A one-dimensional mixture of two Bose gases with contact repulsion

Spinless particles fill an infinite line, with ħ = 1, total density 1 and pair potentials λc δ(x − x′). We bound the ground-state energy per particle, E, at λ = 0.02, 0.2, 0.5 and 2.

Species | Density | Mass | c with A | c with B
A (boson) | 0.7 | 1 | 6 | 6
B (boson) | 0.3 | 4 | 6 | 6

Bounds on E and e(γ) are rounded outwards (lower ones down, upper ones up). Gaps come from the printed numbers.

A Lieb–Liniger gas of density n, inverse mass μ and coupling g has the energy density μn³e(γ)/2, with γ = g/(μn). Here e rises from γ at weak coupling to π²/3, and is enclosed from its integral equation, at the unrounded γ. The lowest state of any symmetry is bosonic, so this is a lower bound for any set of species that share μ and g. Split H into such pieces, where the μ's of those that hold a species add to at most its 1/mass, and the g's of those that hold a pair to at most its λc. The pieces' energies add to a lower bound.

λ | Piece | n | μ | g | γ | e(γ) ≥ | Energy
0.02 | AB | 1 | 0.25 | 0.12 | 0.480 | 0.3536 | 0.04420
So E ≥ 0.0442.
0.2 | AB | 1 | 0.25 | 0.76 | 3.04 | 1.3625 | 0.17031
0.2 | A | 0.7 | 0.75 | 0.44 | 0.838 | 0.55722 | 0.07167
So E ≥ 0.241. Unused coupling: AB 0.44, BB 0.44.
0.5 | AB | 1 | 0.25 | 1.5 | 6.00 | 1.918 | 0.2398
0.5 | A | 0.7 | 0.75 | 1.5 | 2.86 | 1.313 | 0.1689
So E ≥ 0.408. Unused coupling: AB 1.5, BB 1.5.
2 | AB | 1 | 0.25 | 5.2 | 20.8 | 2.742 | 0.3428
2 | A | 0.7 | 0.75 | 6.8 | 13.0 | 2.483 | 0.3194
So E ≥ 0.662. Unused coupling: AB 6.8, BB 6.8.

From above, a group of species shares one Lieb–Liniger wavefunction, with μ averaged over its particles and g over its pairs. Groups that overlap are independent, and add the mean field λc n n′ for each two of their species. Separate domains divide the line; n is then the density inside one, and its energy is weighted by its share.

λ | Group | Domain (share) | n | μ | g | γ | e(γ) ≤ | Energy
0.02 | A | 1 (0.71) | 70/71 | 1 | 0.12 | 0.122 | 0.10466 | 0.03561
0.02 | B | 2 (0.29) | 30/29 | 0.25 | 0.12 | 0.464 | 0.34368 | 0.01379
So E ≤ 0.0494.
0.2 | A | 1 (0.73) | 70/73 | 1 | 1.2 | 1.25 | 0.7565 | 0.2435
0.2 | B | 2 (0.27) | 10/9 | 0.25 | 1.2 | 4.32 | 1.649 | 0.0763
So E ≤ 0.320.
0.5 | A | 1 (0.75) | 14/15 | 1 | 3 | 3.21 | 1.407 | 0.4290
0.5 | B | 2 (0.25) | 1.2 | 0.25 | 3 | 10.0 | 2.311 | 0.1248
So E ≤ 0.554.
2 | A | 1 (0.77) | 10/11 | 1 | 12 | 13.2 | 2.496 | 0.7220
2 | B | 2 (0.23) | 30/23 | 0.25 | 12 | 36.8 | 2.961 | 0.1889
So E ≤ 0.911.

Method | λ = 0.02 | λ = 0.2 | λ = 0.5 | λ = 2
E ≥, pieces of one species (0.01 s per λ) | 0.0276 | 0.171 | 0.291 | 0.464
E ≥, pieces of up to two species (0.02 s) | 0.0442 | 0.241 | 0.408 | 0.662
E ≤, all independent | 0.0529 | 0.424 | 0.922 | 2.985
E ≤, one group | 0.0506 | 0.342 | 0.604 | 1.004
E ≤, all apart | 0.0494 | 0.320 | 0.554 | 0.911
E ≤, best grouping | 0.0494 | 0.320 | 0.554 | 0.911
best gap/upper bound | 11% | 25% | 26% | 27%